Self-gravitating matter in 2D: 18 fermions (10 up, 8 down)

In the 2D continuum, with ħ = G = m = 1, 18 fermions (10 up, 8 down) have H = Σ pᵢ²/2 − Σ 1/rᵢⱼ, with 153 pairs. Bound the lowest energy E at zero total momentum.

Final and intermediate bounds are rounded outwards (lower ones down, upper ones up). Gaps come from the printed bounds.

1. Pairs. Since Σ pᵢ² = Σ (pᵢ − pⱼ)²/18, H is 1/9 of a sum over pairs of −∇² − 9/r, whose lowest even and odd levels are −81 and −9. Ignoring the Pauli principle, E ≥ −17·81 = −1377.
The swaps of internal states sum to at least the total content (column − row) of the Young diagram with rows 10, 8, which is 45 + 20 = 65. So on average at least 109 pairs are odd in space, and E ≥ −(1/9)(44·81 + 109·9) = −505.

2. Each particle as a nucleus. Following Lévy-Leblond, H = Σᵢ Σⱼ (pⱼ²/34 − 1/(2rᵢⱼ)) over j ≠ i. For each i the other 17 are independent fermions with levels −17/(8n²), where n = 1/2, 3/2, 5/2, … has 1, 3, 5, … orbitals.
For ten choices of i they fill the shells as 2, 6, 9, and Σ 1/n² = 2/(1/4) + 6/(9/4) + 9/(25/4) = 908/75.
For eight choices of i they fill the shells as 2, 6, 8, 1, and Σ 1/n² = 2/(1/4) + 6/(9/4) + 8/(25/4) + 1/(49/4) = 44204/3675.
So E ≥ −(17/8)·(10·(908/75) + 8·(44204/3675)) ≥ −461.75.

3. A determinant. Fill the unit oscillator's orbitals, labelled by right and left circular quanta: (0,0) (1,0) (0,1) (2,0) (1,1) (0,2) (3,0) (2,1) (1,2) (0,3) for spin up; (0,0) (1,0) (0,1) (2,0) (1,1) (0,2) (2,1) (1,2) for spin down. The pair distribution follows from the form factors ⟨a|e^(ik·r)|b⟩, quoted without e^(−x/2), where x = k²/2. Each mode contributes the Laguerre polynomial Lₙ(y) on the diagonal, and the squared modulus (m!/n!)y^(n−m)[Lₘ^(n−m)(y)]² between m < n quanta, with y = x/2.
The diagonal form factors sum to 18 − 17x + 17x²/4 − 7x³/24, whose square is 324 − 612x + 442x² − 155x³ + 1343x⁴/48 − 119x⁵/48 + 49x⁶/576.
Exchange removes the sum of all squared moduli, 10 + 10x² − 5x³ + 25x⁴/12 − x⁵/3 + x⁶/36 (spin up) and 8 + 11x²/2 − 2x³ + 29x⁴/32 − 5x⁵/32 + x⁶/64 (spin down).
Halving the rest, Σ⟨e^(ik·rᵢⱼ)⟩ = (153 − 306x + 853x²/4 − 74x³ + 2399x⁴/192 − 191x⁵/192 + x⁶/48)e^(−x). By Fourier transformation, xʲe^(−x) adds to ⟨rˢ⟩ the Gaussian's value times (−s/2)(1 − s/2)…(j − 1 − s/2).
In Σ⟨1/rᵢⱼ⟩ the powers of x count as 1, 1/2, 3/4, 15/8, … times √(π/2), which gives (153 − 153 + 2559/16 − 555/4 + 83965/1024 − 60165/2048 + 3465/1024)·√(π/2) ≥ 96.744.
No particle can lose a quantum, so the centre of mass is in its ground state, and the relative motion has the oscillator energy 34 + 17 = 51, half of it kinetic.
The best dilation gives E ≤ −96.744²/102 ≤ −91.75. Jensen's inequality with Σ⟨rᵢⱼ²⟩ = 918 would have given only −153³/(918·102) = −38.25.

Result: −461.75 ≤ E ≤ −91.75. Relative to the trial state's total binding, 91.75, the gaps are 1401% (pairs), 450% (even and odd pairs) and 403% (Lévy-Leblond). As bosons in one Gaussian, the 18 would reach −(153·√(π/2))²/34 ≤ −1081.49, so the Pauli principle costs at least 619.74.

Second case. With ħ = G = m = 1, 18 fermions (9 up, 9 down) have H = Σ pᵢ²/2 − Σ 1/rᵢⱼ, with 153 pairs.

1. Pairs. Since Σ pᵢ² = Σ (pᵢ − pⱼ)²/18, H is 1/9 of a sum over pairs of −∇² − 9/r, whose lowest even and odd levels are −81 and −9. Ignoring the Pauli principle, E ≥ −17·81 = −1377.
The swaps of internal states sum to at least the total content (column − row) of the Young diagram with rows 9, 9, which is 36 + 27 = 63. So on average at least 108 pairs are odd in space, and E ≥ −(1/9)(45·81 + 108·9) = −513.

2. Each particle as a nucleus. Following Lévy-Leblond, H = Σᵢ Σⱼ (pⱼ²/34 − 1/(2rᵢⱼ)) over j ≠ i. For each i the other 17 are independent fermions with levels −17/(8n²), where n = 1/2, 3/2, 5/2, … has 1, 3, 5, … orbitals.
For 18 choices of i they fill the shells as 2, 6, 9, and Σ 1/n² = 2/(1/4) + 6/(9/4) + 9/(25/4) = 908/75.
So E ≥ −(17/8)·(18·(908/75)) = −463.08.

3. A determinant. Fill the unit oscillator's orbitals, labelled by right and left circular quanta: (0,0) (1,0) (0,1) (2,0) (1,1) (0,2) (3,0) (2,1) (1,2) for both spins.
The diagonal form factors sum to 18 − 17x + 17x²/4 − 7x³/24, whose square is 324 − 612x + 442x² − 155x³ + 1343x⁴/48 − 119x⁵/48 + 49x⁶/576.
Exchange removes the sum of all squared moduli, 9 + 31x²/4 − 7x³/2 + 287x⁴/192 − 47x⁵/192 + 49x⁶/2304 (each spin).
Halving the rest, Σ⟨e^(ik·rᵢⱼ)⟩ = (153 − 306x + 853x²/4 − 74x³ + 2399x⁴/192 − 191x⁵/192 + 49x⁶/2304)e^(−x).
In Σ⟨1/rᵢⱼ⟩ the powers of x count as 1, 1/2, 3/4, 15/8, … times √(π/2), which gives (153 − 153 + 2559/16 − 555/4 + 83965/1024 − 60165/2048 + 56595/16384)·√(π/2) ≥ 96.832.
No particle can lose a quantum, so the centre of mass is in its ground state, and the relative motion has the oscillator energy 34 + 17 = 51, half of it kinetic.
The best dilation gives E ≤ −96.832²/102 ≤ −91.92. Jensen's inequality with Σ⟨rᵢⱼ²⟩ = 918 would have given only −153³/(918·102) = −38.25.

Result: −463.08 ≤ E ≤ −91.92. Relative to the trial state's total binding, 91.92, the gaps are 1398% (pairs), 458% (even and odd pairs) and 404% (Lévy-Leblond). As bosons in one Gaussian, the 18 would reach −(153·√(π/2))²/34 ≤ −1081.49, so the Pauli principle costs at least 618.41.

Third case. With ħ = G = m = 1, 18 fermions with 6, 6 and 6 in three internal states have H = Σ pᵢ²/2 − Σ 1/rᵢⱼ, with 153 pairs.

1. Pairs. Since Σ pᵢ² = Σ (pᵢ − pⱼ)²/18, H is 1/9 of a sum over pairs of −∇² − 9/r, whose lowest even and odd levels are −81 and −9. Ignoring the Pauli principle, E ≥ −17·81 = −1377.
The swaps of internal states sum to at least the total content (column − row) of the Young diagram with rows 6, 6, 6, which is 15 + 9 + 3 = 27. So on average at least 90 pairs are odd in space, and E ≥ −(1/9)(63·81 + 90·9) = −657.

2. Each particle as a nucleus. Following Lévy-Leblond, H = Σᵢ Σⱼ (pⱼ²/34 − 1/(2rᵢⱼ)) over j ≠ i. For each i the other 17 are independent fermions with levels −17/(8n²), where n = 1/2, 3/2, 5/2, … has 1, 3, 5, … orbitals.
For 18 choices of i they fill the shells as 3, 9, 5, and Σ 1/n² = 3/(1/4) + 9/(9/4) + 5/(25/4) = 16.8.
So E ≥ −(17/8)·(18·16.8) = −642.6.

3. A determinant. Fill the unit oscillator's orbitals, labelled by right and left circular quanta: (0,0) (1,0) (0,1) (2,0) (1,1) (0,2) for three internal states.
The diagonal form factors sum to 18 − 12x + 3x²/2, whose square is 324 − 432x + 198x² − 36x³ + 9x⁴/4.
Exchange removes the sum of all squared moduli, 6 + 4x² − x³ + x⁴/4 (each of three internal states).
Halving the rest, Σ⟨e^(ik·rᵢⱼ)⟩ = (153 − 216x + 93x² − 33x³/2 + 3x⁴/4)e^(−x).
In Σ⟨1/rᵢⱼ⟩ the powers of x count as 1, 1/2, 3/4, 15/8, … times √(π/2), which gives (153 − 108 + 279/4 − 495/16 + 315/64)·√(π/2) ≥ 111.21.
No particle can lose a quantum, so the centre of mass is in its ground state, and the relative motion has the oscillator energy 24 + 17 = 41, half of it kinetic.
The best dilation gives E ≤ −111.21²/82 ≤ −150.8. Jensen's inequality with Σ⟨rᵢⱼ²⟩ = 738 would have given only −153³/(738·82) ≤ −59.1.

Result: −642.6 ≤ E ≤ −150.8. Relative to the trial state's total binding, 150.8, the gaps are 813% (pairs), 336% (even and odd pairs) and 326% (Lévy-Leblond). As bosons in one Gaussian, the 18 would reach −(153·√(π/2))²/34 ≤ −1081.4, so the Pauli principle costs at least 438.8.